A hexagon in the magnetic field B = 0.5

The vertices are (4, 0), (9, 3), (10, 5), (4, 8), (0, 4) and (0, 1). Bound the lowest eigenvalue λ₁ of the continuum (−i∇ − A)², with curl A = B and hard walls.

Bounds, including that on |A|, are rounded outwards (lower ones down, upper ones up). Percentages come from the printed bounds.

The flux is 0.5×49.5/2π = 3.94 quanta. Take A = B(0.1x − 0.6y + 2, 0.4x − 0.1y − 1.2).

corner | A/B | squared
(4, 0) | (2.4, 0.4) | 5.92
(9, 3) | (1.1, 2.1) | 5.62
(10, 5) | (0, 2.3) | 5.29
(4, 8) | (−2.4, −0.4) | 5.92
(0, 4) | (−0.4, −1.6) | 2.72
(0, 1) | (1.4, −1.3) | 3.65

So |A| ≤ 2.44B, and by the triangle inequality no √λₙ moves faster than 2.44 per unit of B. If the bound so carried for level n exceeds Ritz value n − 1, Lehmann–Goerisch restores tight lower bounds below n. Each step thus spends at least one level. At B = 0, where Lehmann–Goerisch starts the chain from Liu's bound on a higher level, 0.41212 ≤ λ₁ ≤ 0.41213. Each row carries one bound to the next field, checks it against the Ritz value below it, and encloses λ₁ there.

at the old B | new B | carried bound | Ritz | λ₁
λ₂₉ ≥ 8.782 | 0.005 | (√8.782 − 0.0122)² ≥ 8.709 | λ₂₈ ≤ 8.534 | 0.4121 to 0.4122
λ₂₇ ≥ 8.318 | 0.01 | (√8.318 − 0.0122)² ≥ 8.247 | λ₂₆ ≤ 8.049 | 0.4121 to 0.4123
λ₂₆ ≥ 7.867 | 0.015 | (√7.867 − 0.0122)² ≥ 7.798 | λ₂₅ ≤ 7.683 | 0.4122 to 0.4123
λ₂₄ ≥ 7.356 | 0.02 | (√7.356 − 0.0122)² ≥ 7.289 | λ₂₃ ≤ 7.035 | 0.4124 to 0.4125
λ₂₂ ≥ 6.890 | 0.03 | (√6.890 − 0.0244)² ≥ 6.762 | λ₂₁ ≤ 6.600 | 0.4128 to 0.4129
λ₂₁ ≥ 6.548 | 0.045 | (√6.548 − 0.0366)² ≥ 6.362 | λ₂₀ ≤ 6.236 | 0.4136 to 0.4137
λ₁₉ ≥ 6.055 | 0.065 | (√6.055 − 0.0488)² ≥ 5.817 | λ₁₈ ≤ 5.743 | 0.4153 to 0.4154
λ₁₈ ≥ 5.692 | 0.075 | (√5.692 − 0.0244)² ≥ 5.576 | λ₁₇ ≤ 5.468 | 0.4164 to 0.4165
λ₁₇ ≥ 5.437 | 0.105 | (√5.437 − 0.0732)² ≥ 5.100 | λ₁₆ ≤ 5.031 | 0.4205 to 0.4206
λ₁₅ ≥ 4.876 | 0.13 | (√4.876 − 0.061)² ≥ 4.610 | λ₁₄ ≤ 4.561 | 0.4249 to 0.4250
λ₁₄ ≥ 4.542 | 0.155 | (√4.542 − 0.061)² ≥ 4.285 | λ₁₃ ≤ 4.237 | 0.4303 to 0.4304
λ₁₃ ≥ 4.216 | 0.17 | (√4.216 − 0.0366)² ≥ 4.067 | λ₁₂ ≤ 4.042 | 0.4340 to 0.4341
λ₁₂ ≥ 4.014 | 0.2 | (√4.014 − 0.0732)² ≥ 3.726 | λ₁₁ ≤ 3.682 | 0.4423 to 0.4424
λ₁₁ ≥ 3.668 | 0.23 | (√3.668 − 0.0732)² ≥ 3.392 | λ₁₀ ≤ 3.353 | 0.4519 to 0.4520
λ₁₀ ≥ 3.342 | 0.255 | (√3.342 − 0.061)² ≥ 3.122 | λ₉ ≤ 3.072 | 0.4609 to 0.4610
λ₉ ≥ 3.065 | 0.29 | (√3.065 − 0.0854)² ≥ 2.773 | λ₈ ≤ 2.761 | 0.4749 to 0.4750
λ₈ ≥ 2.749 | 0.315 | (√2.749 − 0.061)² ≥ 2.550 | λ₇ ≤ 2.508 | 0.4859 to 0.4860
λ₇ ≥ 2.502 | 0.355 | (√2.502 − 0.0976)² ≥ 2.202 | λ₆ ≤ 2.165 | 0.5051 to 0.5053
λ₆ ≥ 2.160 | 0.405 | (√2.160 − 0.122)² ≥ 1.816 | λ₅ ≤ 1.783 | 0.5320 to 0.5321
λ₅ ≥ 1.780 | 0.43 | (√1.780 − 0.061)² ≥ 1.620 | λ₄ ≤ 1.594 | 0.5465 to 0.5466
λ₄ ≥ 1.590 | 0.5 | (√1.590 − 0.1708)² ≥ 1.188 | λ₃ ≤ 1.135 | 0.590688 to 0.590697

After 21 steps with 571 quintic functions (6.2 s), 0.590688 ≤ λ₁ ≤ 0.590697, a width of 0.0050% of the magnetic shift, which is about 0.590697 − 0.41212 = 0.178577. Also 0.8012 ≤ λ₂ ≤ 0.8013 and 1.134 ≤ λ₃ ≤ 1.135. The Landau bound λ₁ ≥ B reaches 85% of λ₁, and the diamagnetic bound, which is the field-free 0.41212, reaches 70%. Uncertified, the field-free state has the position covariance C ≈ [2.01, 0.35; 0.35, 1.38], so its shift B² det C/tr C ≈ 0.196 in the best linear gauge is 1.10 times the true one.